Raising a lower bound a few operators at a time: the out-of-plane π electrons of the propargyl radical with its C2–C3 bond stretched to 2.20 Å

The propargyl radical (C₃H₃, SMILES C#C[CH2], with its heavy atoms numbered from the left), with its C2–C3 bond stretched from 1.35 to 2.20 Å. Bond lengths in Å: C1–C2 1.22. We keep 3 electrons in 3 atom-centred combinations of ROHF/cc-pVDZ orbitals of the doublet, and freeze the other 18. They are 1 = p(C1), 2 = p(C2), 3 = p(C3).

Let a_p and b_p remove an up and a down electron from orbital p, and E_pq = a_p†a_q + b_p†b_q. Then H = Σ h_pq E_pq + ½ Σ (pq|rs) (E_pq E_rs − δ_qr E_ps) is defined by these rounded integrals, with h_pq = h_qp and (pq|rs) = (qp|rs) = (rs|pq). Any others are set to zero. That can drop small repulsion integrals, apart from their mean field, which we add to h. With that and the rounding, this H is only a model of the active space. Energies are in millihartree.
h11 = −839, h22 = −899, h33 = −799, h12 = −175, h13 = 10, h23 = −30
(11|11) = 619, (11|22) = 354, (11|33) = 148, (22|22) = 628, (22|33) = 223, (33|33) = 571
(12|12) = 7
(11|12) = −10, (11|23) = −4, (22|12) = −9, (22|23) = −6, (33|12) = −4, (33|13) = 2, (33|23) = −4

E₀ is the lowest energy of this finite-basis H for 3 electrons with total spin 1/2. ⟨H⟩ is linear in the moments γ_pq = ⟨E_pq⟩ and Γ(pq|rs) = ⟨E_pq E_rs⟩ − δ_qr γ_ps, the spin-free one- and two-electron reduced density matrices (RDMs). As H is real, we can take the state to be real, with γ_pq = γ_qp and Γ(pq|rs) = Γ(rs|pq) = Γ(qp|sr). Minimizing ⟨H⟩ over all values of the moments that meet a chosen set of necessary conditions is a semidefinite program, and gives a lower bound (the variational 2-RDM method, or bootstrap).

Our operators are the excitations E_pq, the triplet excitations M_pq = √6 b_p†a_q, the singlet pairs S_pq = b_q a_p + b_p a_q, the triplet pairs T_pq = √6 a_q a_p, the hole pairs S† and T†, and c_p = √2 a_p and c†. The square roots only clear fractions. Averaging a state over all directions of its spin leaves γ and Γ unchanged, so we always do so, for trial states too. Then γ and Γ determine the averages of our operators' products. Normal ordering gives
⟨E_pq†E_rs⟩ = δ_pr γ_qs + Γ(qp|rs)
⟨M_pq†M_rs⟩ = 3δ_pr γ_qs − Γ(qp|rs) − 2Γ(qs|rp)
⟨S_pq†S_rs⟩ = Γ(pr|qs) + Γ(ps|qr)
⟨T_pq†T_rs⟩ = Γ(pr|qs) − Γ(ps|qr)
For holes, add 2δ_pq w_rs + 2δ_rs w_pq − δ_ps w_rq − δ_rq w_ps to each Γ(pq|rs), where w = δ − γ.

The N-representability conditions that we impose are:
- Sum rules, two for the number of electrons and one for the total spin: R = Σ γ_pp − 3, R_pq = Σ_r Γ(pq|rr) − 2γ_pq and V = Σ Γ(pq|qp) are zero.
- Box bounds: 0 ≤ γ_pp ≤ 2, 0 ≤ Γ(pp|qq) ≤ 4, and any other γ is within ±1 and Γ within ±2.
- ⟨A†A⟩ ≥ 0 for each single operator A above.
- The square O†O has ⟨O†O⟩ ≥ 0 for every real combination O of the operators in a chosen basis, so that their moment matrix ⟨A†B⟩ is positive semidefinite. It has a block for each type of operator, and the constant 1 counts as type E. Complete blocks give the P (S, T), Q (S†, T†) and G (E, M) conditions.

This H is small enough to diagonalize, so we do that first. To make a trial state, we take the main kets of the exact lowest state, and optimize and round their amplitudes. This trial state, which we don't normalize, gives an upper bound. In its kets, pq creates the singlet pair a_p†b_q† + a_q†b_p†, pp creates a_p†b_p†, and a lone p creates a_p†.
ψ = 100|12 3⟩ + 73|11 3⟩ + 68|22 3⟩ − 8|22 1⟩ − 8|33 1⟩ + 6|11 2⟩ − 5|33 2⟩
Its energy is U ≈ −2073.884, and its correlation energy, counted from the determinant of its most occupied natural orbitals, is 23. The orbitals hold 1.02, 0.98 and 1.00 electrons. By the gap we mean U minus the lower bound, and by a gain or loss a rise or fall of the lower bound. We also solve with complete blocks beforehand, and use that bound and E₀ to judge our progress and decide when to stop.

We start with the operators that act only within orbitals {1, 2}:
Block E: 1, E11, E12, E21, E22
Block M: M11, M12, M21, M22
Block S: S11, S12, S22
Block S†: S11†, S12†, S22†
Block T: T12
Block T†: T12†
Block c: c1, c2
Block c†: c1†, c2†
The bound is then −2182.9.

At each step we look for single operators or small groups that would rule out the current minimizer, and shortlist them, mainly by cheap estimates that use ψ. We try each candidate by solving again, and keep the one that raises the bound most per operator. Those that we show or work through are picked afterwards: the winner, and a sample that favours large gains and violations. Choices are made before rounding, and ties or very near ties are broken arbitrarily. Gains, losses and computed bounds follow from the rounded gaps, so a very small gain or loss shows as zero. Moments, matrix entries, weights and other diagnostics are each rounded from unrounded values, so they can disagree in the last digits, or show as zero when small. Numbers are computed in floating point unless they are called proved. Proved bounds are rounded outwards, and the windows between them come from the printed numbers, as do percentages. By the minimizer we mean the optimal moments, taken near their analytic centre if they aren't unique.

The dual solution is a certificate: it writes ⟨H⟩ as the bound plus nonnegative terms, such as weighted squares. A term's slack is its value in ψ, so the slacks add up to the gap and show where the bound, or ψ, falls short. In a tight certificate, an operator's square can therefore have a large weight only if the operator nearly annihilates ψ. A certificate's split into squares isn't unique, so squares that we quote in different places can come from different splits. In tables, O combines the new operators, and perhaps some already in the basis, so that its square has a negative average at the minimizer.

Step 1. The gap is 109.0. We try 21 candidates, and show 7.
Slack in each block or other part of the certificate, leaving out any that rounds to zero: box bounds 106, single operators 2, S 1.
The off-diagonal moments that lower the minimizer's energy most, relative to ψ, are γ23 = 1 (0.08 in ψ; coefficient −60 in ⟨H⟩, counting every term with this moment), Γ(22|23) = 2 (0.04 in ψ; coefficient −12 in ⟨H⟩) and γ13 = −1 (0.00 in ψ; coefficient 20 in ⟨H⟩).
add | O | ⟨O†O⟩ | in ψ | gain
E23 | E23 − 0.9 E22 | −3.9 | 1.3 | 8.1
M13, M33 | M13 − 0.9 M33 | −6.9 | 4.1 | 5.2
M32 | M22 + M32 | −8.5 | 3.2 | 5.4
S23 | S22 − S23 | −6.9 | 1.0 | 6.4
S13† | S11† − S13† | −2.9 | 1.1 | 0.0
T13† | T12† + 0.8 T13† | −3.9 | 0.76 | 0.0
c3 | c1 − c2 + c3 | −2.9 | 1.0 | 38.3
We keep c3, which takes an electron from p(C3).

Step 2. The gap is 70.7. We try 22 candidates, and show 10.
Slack by part: box bounds 28, single operators 1, E 1, S 1, c 40.
Terms with most slack, taking at most one from each block: the square of c2 − 0.73 c3 − 0.31 c1 with weight 44 has 40; 12(1 − γ23) has 11; 4.0(2 + Γ(13|33)) has 8.
Off the diagonal, the energy is lowered most by γ23 = 1 (0.08 in ψ; coefficient −60 in ⟨H⟩), Γ(22|23) = 2 (0.04 in ψ; coefficient −12 in ⟨H⟩) and Γ(13|33) = −2 (0.04 in ψ; coefficient 4 in ⟨H⟩).
The minimizer has Γ(11|13) = 1.86 (0.00 in ψ; coefficient 0 in ⟨H⟩), Γ(11|11) = 0.30, Γ(11|33) = 0.98 and Γ(13|31) = −0.49. For O = S11 − S13,
⟨O†O⟩ = 2Γ(11|11) + [Γ(11|33) + Γ(13|31)] − 4Γ(11|13) = 0.60 + 0.49 − 7.44 = −6.35, against 1.2 in ψ.
Adding S13 gains 5.2.
Other candidates:
add | O | ⟨O†O⟩ | in ψ | gain
E13 | E13 − 0.9 E11 | −3.3 | 1.6 | 11.4
E13, E33 | E13 − 0.8 E11 + 0.7 E33 | −6.4 | 0.78 | 11.4
E23 | E23 − 0.9 E22 | −3.8 | 1.3 | 7.9
E32 | E32 − 0.8 E22 | −1.8 | 1.3 | 3.7
M31 | M31 + 0.9 M11 | −6.9 | 3.2 | 4.0
M32 | M22 + M32 | −8.4 | 3.2 | 10.5
S23† | S22† − S23† | −2.9 | 1.4 | 2.4
T23 | T12 + 0.7 T23 | −1.8 | 0.88 | 0.0
c3† | c2† + c3† + 0.9 c1† | −2.4 | 1.0 | 26.3
We keep c3†, which puts an electron into p(C3). The new certificate has c3† in the square of c2† + 0.89 c1† + 0.49 c3†, with weight 26, and its cross terms with c3† supply −26 of the coefficient −60 of γ23 in ⟨H⟩.

Step 3. The gap is 44.4. We try 23 candidates, and show 11.
Terms with most slack: the square of c2 − 0.86 c1 − 0.48 c3 with weight 52 has 14; 4.0(2 + Γ(13|33)) has 8.
(a) The minimizer has Γ(13|22) = 1.00 (−0.04 in ψ; coefficient 0 in ⟨H⟩). For A = E13, B = E22 and C = E21,
⟨A†A⟩ = γ33 + Γ(13|31) = 0.49
⟨A†B⟩ = Γ(13|22) = 1.00, ⟨B†B⟩ = γ22 + Γ(22|22) = 1.22
⟨A†C⟩ = Γ(12|13) = 0, ⟨B†C⟩ = γ12 + Γ(12|22) = 1.30, ⟨C†C⟩ = γ11 + Γ(12|21) = 1.76
So O = A − B + 0.6C has ⟨O†O⟩ = −1.2, against 0.79 in ψ.
Adding E13 gains 8.0.
(b) The minimizer has Γ(13|22) = 1.00 (−0.04 in ψ; coefficient 0 in ⟨H⟩), γ11 = 1.02, γ12 = 0.87, γ22 = 0.98, Γ(12|21) = 0.74, Γ(12|22) = 0.42, Γ(12|31) = 0, Γ(13|31) = −0.51 and Γ(22|22) = 0.24. For O = E22 − E31 − 0.6 E21,
⟨O†O⟩ = [γ22 + Γ(22|22)] + [γ11 + Γ(13|31)] + 0.36[γ11 + Γ(12|21)] − 2Γ(13|22) − 1.2[γ12 + Γ(12|22)] + 1.2Γ(12|31) = 1.22 + 0.51 + 0.63 − 2.00 − 1.55 + 0.00 = −1.19, against 0.77 in ψ.
Adding E31 gains 8.0.
Gains from other candidates: E23 → 6.3; M23 → 3.2; M32 → 5.2; S13 and S33 → 8.0; S23 → 6.6; S13† → 0.0; S23† → 4.6; T13 → 0.0; T23 → 0.0.
We keep E13, which moves an electron from p(C3) to p(C1).

If a square averages to −v at the minimizer, forcing it up to zero should raise the bound by about kv²/2, where k is its stiffness. A new operator often gains more than that, since it allows other squares too. One extra solve gives the stiffness of every square: 1/k = gᵀ(∇²Φ)⁻¹g, where g is the gradient of that average with respect to the independent moments, and Φ = −μ Σ log det is the interior-point solver's barrier, summed over the blocks and scalar inequalities, at the central path's point with μ = gap/200. These estimates can be a poor guide, so we leave them out at steps where box bounds account for much of the gap, and out of a step's table, or its set of worked examples, if that has an estimate far above the gap.

Step 4. The gap is 36.4. We try 16 candidates, and show 6.
(a) The minimizer has Γ(22|23) = 2 (0.04 in ψ; coefficient −12 in ⟨H⟩), γ22 = 0.98, γ23 = 0.49, γ33 = 1.00, Γ(22|22) = 0.24 and Γ(23|32) = −0.98. For O = E23 − 0.8 E22,
⟨O†O⟩ = [γ33 + Γ(23|32)] + 0.64[γ22 + Γ(22|22)] − 1.6[γ23 + Γ(22|23)] = 0.02 + 0.78 − 3.98 = −3.18, against 1.2 in ψ.
Adding E23 would give the enlarged matrix the lowest eigenvalue −2.3, whose eigenvector's square has stiffness 0.75, which suggests a gain of 2.0. It gains 6.3.
(b) The minimizer has Γ(22|33) = 0.98. For O = S23† − 0.9 S22†,
⟨O†O⟩ = [2 − γ22 − γ33 + Γ(22|33) + Γ(23|32)] + 0.81[4 − 4γ22 + 2Γ(22|22)] − 1.8[2Γ(22|23) − 2γ23] = 0.02 + 0.45 − 5.44 = −4.97, against 1.2 in ψ.
Adding S23† would give eigenvalue −2.9 and stiffness 2.1, so we expect 8.8. It gains 4.7.
(c) For O = S23 − 0.9 S22,
⟨O†O⟩ = [Γ(22|33) + Γ(23|32)] + 1.62Γ(22|22) − 3.6Γ(22|23) = 0.00 + 0.39 − 7.20 = −6.81, against 0.85 in ψ.
Adding S23 would give eigenvalue −3.8 and stiffness 2.8, so we expect 20. It gains 6.7.
Gains from other candidates: M23 → 3.2; M32 → 5.2; T13† → 0.0.
We keep S23, which takes a singlet pair from p(C2) and p(C3).

Step 5. The gap is 29.69. We try 16 candidates.
Slack by part: box bounds 0.2, single operators 1.3, E 1.6, M 0.5, S 2.7, S† 1.3, T 0.1, T† 0.1, c 14.8, c† 7.1.
Terms with most slack: the square of c2 − 0.86 c1 − 0.48 c3 with weight 54 has 15; the square of c2† + 0.89 c1† + 0.49 c3† with weight 25 has 7.
Off the diagonal, the energy is lowered most by γ23 = 0.49 (0.08 in ψ; coefficient −60 in ⟨H⟩), Γ(22|23) = 0.33 (0.04 in ψ; coefficient −12 in ⟨H⟩), Γ(23|33) = 0.32 (0.04 in ψ; coefficient −8 in ⟨H⟩) and Γ(11|23) = 0.32 (0.08 in ψ; coefficient −8 in ⟨H⟩).
As a check, we then solve for each operator not yet in block E, with these gains: E23 → 0.00; E31 → 0.40; E32 → 0.00; E33 → 0.00.
And for each not yet in block M: M13 → 0.62; M23 → 7.54; M31 → 1.28; M32 → 1.12; M33 → 0.31.
And for each not yet in block S: S13 → 0.01; S33 → 0.00.
And for each not yet in block S†: S13† → 0.01; S23† → 12.63; S33† → 0.00.
And for each not yet in block T: T13 → 0.00; T23 → 0.62.
And for each not yet in block T†: T13† → 0.00; T23† → 0.63.
The best of these is also the best of our candidates. We keep S23†, which puts a singlet pair into p(C2) and p(C3).

Step 6. The gap is 17.06. We try 20 candidates, and show 7.
Terms with most slack: the square of c2 − 0.91 c1 − 0.42 c3 with weight 30 has 6.7; the square of E13 − 0.6 E11 − 0.6 E22 + 1.27 + … with weight 10 has 5.4; the square of S22† − 0.85 S11† + 0.39 S23† + 0.04 S12† with weight 34 has 1.4.
(a) The minimizer has Γ(13|32) = 0 (−0.47 in ψ; coefficient 0 in ⟨H⟩) and Γ(13|31) = −1.00 (−0.51 in ψ; coefficient 0 in ⟨H⟩). For A = M12, B = M11 and C = M33,
⟨A†A⟩ = 3γ22 − 2Γ(11|22) − Γ(12|21) = 0.92
⟨A†B⟩ = 3γ12 − 3Γ(11|12) = 1.32, ⟨B†B⟩ = 3γ11 − 3Γ(11|11) = 2.03
⟨A†C⟩ = −Γ(12|33) − 2Γ(13|32) = −0.91, ⟨B†C⟩ = −Γ(11|33) − 2Γ(13|31) = 0.98, ⟨C†C⟩ = 3γ33 − 3Γ(33|33) = 3
So O = A − 0.7B + 0.5C has ⟨O†O⟩ = −0.78, against 0.76 in ψ.
Adding M33 would give eigenvalue −0.57 and stiffness 0.015, so we expect less than 0.01. It gains 4.60.
(b) The minimizer has γ23 = 0.39 (0.08 in ψ; coefficient −60 in ⟨H⟩) and Γ(12|31) = −0.44 (−0.04 in ψ; coefficient 0 in ⟨H⟩). For A = M11, B = M22 and C = M23,
⟨A†A⟩ = 3γ11 − 3Γ(11|11) = 2.03
⟨A†B⟩ = −Γ(11|22) − 2Γ(12|21) = −2.03, ⟨B†B⟩ = 3γ22 − 3Γ(22|22) = 2.03
⟨A†C⟩ = −Γ(11|23) − 2Γ(12|31) = 0.58, ⟨B†C⟩ = 3γ23 − 3Γ(22|23) = 0.61, ⟨C†C⟩ = 3γ33 − 2Γ(22|33) − Γ(23|32) = 1.03
So O = A + B − 0.8C has ⟨O†O⟩ = −1.2, against 0.81 in ψ.
Adding M23 would give eigenvalue −0.52 and stiffness 0.35, so we expect 0.05. It gains 6.21.
Gains from other candidates: E31 → 1.17; E31 and E32 → 1.17; E32 → 0.00; T23 → 1.44; T23† → 0.22.
We keep M23, which moves an electron from p(C3) to p(C2) and flips its spin.

Step 7. The gap is 10.85. We try 19 candidates, and show 11.
Slack by part: single operators 0.5, E 4.5, M 1.7, S 0.8, S† 0.7, c† 2.7.
Terms with most slack: the square of E11 + 0.54 E22 − 0.25 E13 − 1.67 + … with weight 72 has 3.8; the square of c2† + 0.96 c1† + 0.4 c3† with weight 12 has 2.7; the square of M21 − 0.68 M22 + 0.25 M23 + 0.09 M12 + … with weight 28 has 1.7.
The minimizer has Γ(11|23) = 0.44 (0.08 in ψ; coefficient −8 in ⟨H⟩) and γ23 = 0.32 (0.08 in ψ; coefficient −60 in ⟨H⟩). For A = E33, B = E11, C = E22 and D = E23,
⟨A†A⟩ = γ33 + Γ(33|33) = 1.00
⟨A†B⟩ = Γ(11|33) = 1.01, ⟨B†B⟩ = γ11 + Γ(11|11) = 1.35
⟨A†C⟩ = Γ(22|33) = 0.99, ⟨B†C⟩ = Γ(11|22) = 0.67, ⟨C†C⟩ = γ22 + Γ(22|22) = 1.31
⟨A†D⟩ = Γ(23|33) = 0.03, ⟨B†D⟩ = Γ(11|23) = 0.44, ⟨C†D⟩ = γ23 + Γ(22|23) = 0.48, ⟨D†D⟩ = γ33 + Γ(23|32) = 0.85
So O = A − 0.6B − 0.6C + 0.5D has ⟨O†O⟩ = −0.27, against 0.10 in ψ.
Adding E23 and E33 would give eigenvalue −0.14 and stiffness 13, so we expect 0.13. They gain 0.66, and separately they gain 0.66 and 0.00.
Other candidates:
add | lowest eigenvector of the enlarged matrix | eigenvalue −v | eigenvector's square in ψ | k | kv²/2 | gain
E23 | 0.6 E11 + 0.3 E22 − 0.2 E23 − 0.7 + … | −0.024 | 0.024 | 82 | 0.02 | 0.66
E31, E32 | 0.8 E31 − 0.6 E32 + 0.07 E22 + 0.07 E12 + … | −0.50 | 0.066 | 0.031 | <0.01 | 2.97
M13 | 0.6 M23 + 0.6 M13 + 0.3 M11 + 0.3 M22 + … | −0.63 | 0.10 | 0.052 | 0.01 | 1.74
M31 | 0.6 M21 + 0.6 M11 + 0.4 M31 + 0.3 M22 + … | −0.46 | 0.21 | 0.37 | 0.04 | 4.59
M32 | 0.6 M11 + 0.5 M32 + 0.4 M21 + 0.4 M22 + … | −0.45 | 0.27 | 0.31 | 0.03 | 4.45
M33 | 0.8 M12 + 0.4 M21 + 0.4 M33 + 0.2 M22 + … | −0.55 | 0.43 | 0.0088 | <0.01 | 2.20
S13† | 0.6 S13† − 0.6 S22† − 0.5 S12† − 0.1 S11† + … | −0.30 | 0.22 | 1.7 | 0.08 | 1.68
T23 | T12 − 0.3 T23 | −0.10 | 0.063 | 220 | 1.1 | 1.36
T13† | T12† + 0.3 T13† | −0.14 | 0.050 | 20 | 0.20 | 0.36
T23† | 0.9 T12† − 0.4 T23† | −0.27 | 0.17 | 200 | 7.3 | 4.73
We keep T23†, which puts a triplet pair into p(C2) and p(C3).

Step 8. The gap is 6.12. We try 19 candidates, and show 9.
Slack by part: single operators 0.5, E 2.0, M 2.5, S 0.3, S† 0.2, T† 0.6.
Terms with most slack: the square of M21 − 0.76 M22 + 0.24 M23 with weight 48 has 2.5; the square of E11 + 0.62 E22 − 0.15 E12 − 1.59 + … with weight 237 has 1.8.
(a) The minimizer has Γ(11|23) = 0.77 (0.08 in ψ; coefficient −8 in ⟨H⟩), Γ(11|22) = 0.66, Γ(11|33) = 1.02, Γ(12|21) = 0.64, Γ(12|31) = −0.23 and Γ(13|31) = −0.91. For O = T12 − 0.4 T13,
⟨O†O⟩ = [Γ(11|22) − Γ(12|21)] + 0.16[Γ(11|33) − Γ(13|31)] − 0.8[Γ(11|23) − Γ(12|31)] = 0.02 + 0.31 − 0.80 = −0.47, against 0.16 in ψ.
Adding T13 would give eigenvalue −0.40 and stiffness 1.5, so we expect 0.12. It gains 0.29.
(b) The minimizer has Γ(11|23) = 0.77 (0.08 in ψ; coefficient −8 in ⟨H⟩) and Γ(13|31) = −0.91 (−0.51 in ψ; coefficient 0 in ⟨H⟩). For A = S13†, B = S22† and C = S12†,
⟨A†A⟩ = 2 − γ11 − γ33 + Γ(11|33) + Γ(13|31) = 0.09
⟨A†B⟩ = 2Γ(12|32) = 0.22, ⟨B†B⟩ = 4 − 4γ22 + 2Γ(22|22) = 0.72
⟨A†C⟩ = −γ23 + Γ(11|23) + Γ(12|31) = 0.28, ⟨B†C⟩ = −2γ12 + 2Γ(12|22) = −0.94, ⟨C†C⟩ = 2 − γ11 − γ22 + Γ(11|22) + Γ(12|21) = 1.31
So O = A − 0.9B − 0.7C has ⟨O†O⟩ = −0.66, against 0.41 in ψ.
Adding S13† would give eigenvalue −0.32 and stiffness 0.62, so we expect 0.03. It gains 0.52.
(c) The minimizer has Γ(23|33) = −0.39 (0.04 in ψ; coefficient −8 in ⟨H⟩), γ23 = 0.26 (0.08 in ψ; coefficient −60 in ⟨H⟩), γ22 = 0.98, γ33 = 1.00, Γ(22|33) = 0.98, Γ(23|32) = −0.07 and Γ(33|33) = 0.01. For O = S33† + 0.7 S23†,
⟨O†O⟩ = [4 − 4γ33 + 2Γ(33|33)] + 0.49[2 − γ22 − γ33 + Γ(22|33) + Γ(23|32)] + 1.4[2Γ(23|33) − 2γ23] = 0.02 + 0.46 − 1.82 = −1.34, against 0.15 in ψ.
Adding S33† would give eigenvalue −0.92 and stiffness 0.079, so we expect 0.03. It gains 0.41.
Gains from other candidates: E23, E31, E32 and E33 → 4.90; M13 → 0.07; M31 → 0.50; M32 → 0.73; S13 → 0.33; S33 → 0.12.
We keep E23, E31, E32 and E33. The operator E23 + E13 puts an electron into the bonding combination of p(C2) and p(C1), φ2 + φ1 (where φ_p is orbital p), which already holds 1.94 electrons. So its square averages to only 0.064 in ψ, against 0.51 for E23 alone. The new certificate has E23 in the square of E11 + 0.95 E22 − 0.21 E23 − 0.18 E13 − 1.92 + …, with weight 112.

Step 9. The gap is 1.215. We try 16 candidates, and show 6.
add | eigenvector | −v | in ψ | k | kv²/2 | gain
M13, M32 | 0.6 M11 + 0.5 M22 − 0.4 M23 − 0.3 M13 + … | −0.030 | 0.093 | 140 | 0.063 | 0.371
M33 | 0.7 M12 + 0.5 M22 − 0.4 M21 + 0.07 M33 + … | −0.011 | 0.014 | 2000 | 0.12 | 0.151
S33 | 0.7 S33 + 0.5 S22 − 0.4 S12 + 0.2 S11 + … | −0.20 | 0.014 | 10 | 0.20 | 0.302
S13† | 0.6 S12† + 0.4 S11† − 0.4 S13† + 0.4 S22† + … | −0.014 | 0.020 | 650 | 0.064 | 0.122
S33† | 0.7 S33† + 0.5 S22† + 0.4 S12† + 0.2 S11† + … | −0.28 | 0.006 | 16 | 0.63 | 0.359
T13† | T12† + 0.2 T13† + 0.1 T23† | −0.0079 | 0.0041 | 2000 | 0.062 | 0.059
We keep S33†, which puts a singlet pair into p(C3). To see why S33† and S23† go together, note that S33†|22 1⟩ = 2 S23†|12 3⟩. These kets have amplitudes −8 and 100 in ψ, so they cancel in S33† + 0.16 S23†. Its square averages to 0.00003 in ψ, against 0.013 for S33† alone. The new certificate has S33† in the square of S33† + 0.16 S23† + 0.1 S22† − 0.04 S11† + …, with weight 10.

Step 10. The gap is 0.856. We try 9 candidates, and show 7.
Terms with most slack: the square of E11 − 0.57 E31 + 0.43 E32 − 1.01 + … with weight 11 has 0.42; the square of M22 − 0.85 M21 + 0.59 M11 − 0.32 M12 + … with weight 34 has 0.13.
(a) The minimizer has Γ(11|23) = 0.108 (0.082 in ψ; coefficient −8 in ⟨H⟩). For A = T12 and B = T13,
⟨A†A⟩ = Γ(11|22) − Γ(12|21) = 0.0127
⟨A†B⟩ = Γ(11|23) − Γ(12|31) = 0.1529, ⟨B†B⟩ = Γ(11|33) − Γ(13|31) = 1.71
So O = A − 0.1B has ⟨O†O⟩ = −0.00078, against 0.00063 in ψ.
Adding T13 would give eigenvalue −0.0010 and stiffness 51000, so we expect 0.026. It gains 0.024.
(b) The minimizer has Γ(23|32) = −0.31 (−0.49 in ψ; coefficient 0 in ⟨H⟩). For A = M22, B = M12, C = M21 and D = M33,
⟨A†A⟩ = 3γ22 − 3Γ(22|22) = 2.003
⟨A†B⟩ = −3Γ(12|22) = −1.352, ⟨B†B⟩ = 3γ22 − 2Γ(11|22) − Γ(12|21) = 0.918
⟨A†C⟩ = 3γ12 − 3Γ(12|22) = 1.454, ⟨B†C⟩ = −3Γ(12|12) = −0.978, ⟨C†C⟩ = 3γ11 − 2Γ(11|22) − Γ(12|21) = 1.068
⟨A†D⟩ = −Γ(22|33) − 2Γ(23|32) = −0.35, ⟨B†D⟩ = −Γ(12|33) − 2Γ(13|32) = −0.01, ⟨C†D⟩ = −Γ(12|33) − 2Γ(13|32) = −0.01, ⟨D†D⟩ = 3γ33 − 3Γ(33|33) = 2.98
So O = A + 0.8B − 0.6C + 0.1D has ⟨O†O⟩ = −0.035, against 0.033 in ψ.
Adding M33 would give eigenvalue −0.024 and stiffness 7100, so we expect 2.0, except that a gain can't exceed the gap. It gains 0.576.
(c) The minimizer has γ23 = 0.102 (0.079 in ψ; coefficient −60 in ⟨H⟩). For A = T12† and B = T13†,
⟨A†A⟩ = 6 − 3γ11 − 3γ22 + Γ(11|22) − Γ(12|21) = 0.0130
⟨A†B⟩ = −3γ23 + Γ(11|23) − Γ(12|31) = −0.1517, ⟨B†B⟩ = 6 − 3γ11 − 3γ33 + Γ(11|33) − Γ(13|31) = 1.63
So O = A + 0.1B has ⟨O†O⟩ = −0.0010, against 0.00078 in ψ.
Adding T13† would give eigenvalue −0.0011 and stiffness 29000, so we expect 0.018. It gains 0.025.
Gains from other candidates: M13 → 0.089; M31 → 0.061; M32 → 0.099; S33 → 0.001.
We keep M33, which flips the spin in p(C3).

With 13 operators added, the bound is −2074.164 and the gap is 0.280. We stop here, because little is left to gain in this way.

To judge what completing one block would gain, we can add up kv²/2 over the negative eigenvectors that it would have at the last minimizer:
block | lowest eigenvalue | Σ kv²/2 | gain
M | −0.0019 | 0.040 | 0.103
S | −0.044 | 0.040 | 0.057
S† | −0.0013 | 0.007 | 0.022
T | −0.00038 | 0.005 | 0.007
T† | 0.0001 | 0 | 0.000
Completing every block, which gives all of P, Q and G, would leave a gap of 0.123. Adding the T1 and T2 conditions as well, ⟨O†O + OO†⟩ ≥ 0 for every cubic O, would leave 0.084.

To see which of the first 9 choices still matter, we take each out of the final basis in turn:
operators | gain when added | loss if removed now
c3 | 38.3 | 0.000
c3† | 26.3 | 0.000
E13 | 8.0 | 0.200
S23 | 6.7 | 0.224
S23† | 12.63 | 0.375
M23 | 6.21 | 0.098
T23† | 4.73 | 0.000
E23, E31, E32, E33 | 4.90 | 5.26
S33† | 0.359 | 0.784

For a proof in whole numbers, we take the conditions that we chose, and leave out operators or split blocks wherever that loses little. We then search for whole numbers near their sum-of-squares certificate for 100⟨H⟩, by lattice reduction and simulated annealing, having found nothing good enough for 40⟨H⟩. Each Gram matrix Z below is given by its lower triangle. It is positive semidefinite, since in Gaussian elimination every pivot is positive, and so Σ Z_AB ⟨A†B⟩ ≥ 0.

1: 104567
E11: −54585 30259
E22: −49964 24300 25674
E12: 1911 −2289 390 980
E21: −1534 2004 −483 −908 844
E32: −5215 2741 2473 −109 89 266
E23: 3267 −1610 −1655 −11 15 −164 119
E31: 1214 −740 −473 100 −90 −67 34 26
E13: −919 540 381 −62 52 44 −13 −12 24
Pivots: 104567, 1765, 1.8, 0.06, 0.17, 5.4, 6.2, 0.46, 0.25

M22: 3715
M21: −3641 3583
M12: 1794 −1756 2400
M11: −170 176 −1113 709
M23: −207 202 26 −76 22
M33: 117 −115 75 −18 −5 4
Pivots: 3715, 15, 1533, 0.07, 0.04, 0.02

S22: 5539
S12: −3573 3707
S11: −238 −1752 2600
S23: −584 240 211 75
Pivots: 5539, 1402, 0.24, 0.04

S33†: 3549
S22†: 82 2499
S11†: 6 −1767 2205
S12†: −39 619 209 594
S23†: 596 368 −287 56 152
Pivots: 3549, 2497, 954, 0.06, 0.16

Sum rules: −22783 R − 6731 R11 − 880 R12 + 400 R13 + 856 R22 − 3214 R23 + 21495 R33 − 61 V
Subtract the averages of all these from 100⟨H⟩. For example, these coefficients of 100⟨H⟩ split as follows:
γ12: −35000 = −4924 (E) − 28524 (M) − 3312 (S†) + 1760 (sum rules)
γ23: −6000 = −7330 (E) − 1242 (M) − 3856 (S†) + 6428 (sum rules)
Γ(11|12): −2000 = −570 (E) + 5622 (M) − 7008 (S) + 836 (S†) − 880 (sum rules)
Γ(11|23): −800 = 2262 (E) + 152 (M) − 3214 (sum rules)
Γ(12|12): 700 = −1816 (E) + 10536 (M) − 952 (S) − 7068 (S†)
Γ(12|21): 700 = 1824 (E) − 5303 (M) + 3707 (S) + 594 (S†) − 122 (sum rules)
Γ(12|22): −1800 = −186 (E) + 11082 (M) − 14292 (S) + 2476 (S†) − 880 (sum rules)
Γ(12|33): −800 = 80 (M) − 880 (sum rules)
The remainder is −207420 + 30Γ(33|33), which by the box bounds is at least −207420.
So E₀ ≥ −207420/100. The computed bound was −2074.164, so this shorter proof gives up 0.036.

With the trial state, we have proved −2074.200 ≤ E₀ ≤ −2073.884, a window of 0.316, or 1.4% of ψ's correlation energy. Our earlier diagonalization gave E₀ ≈ −2073.968, so the lower bound is off by 0.232 and the upper by 0.084.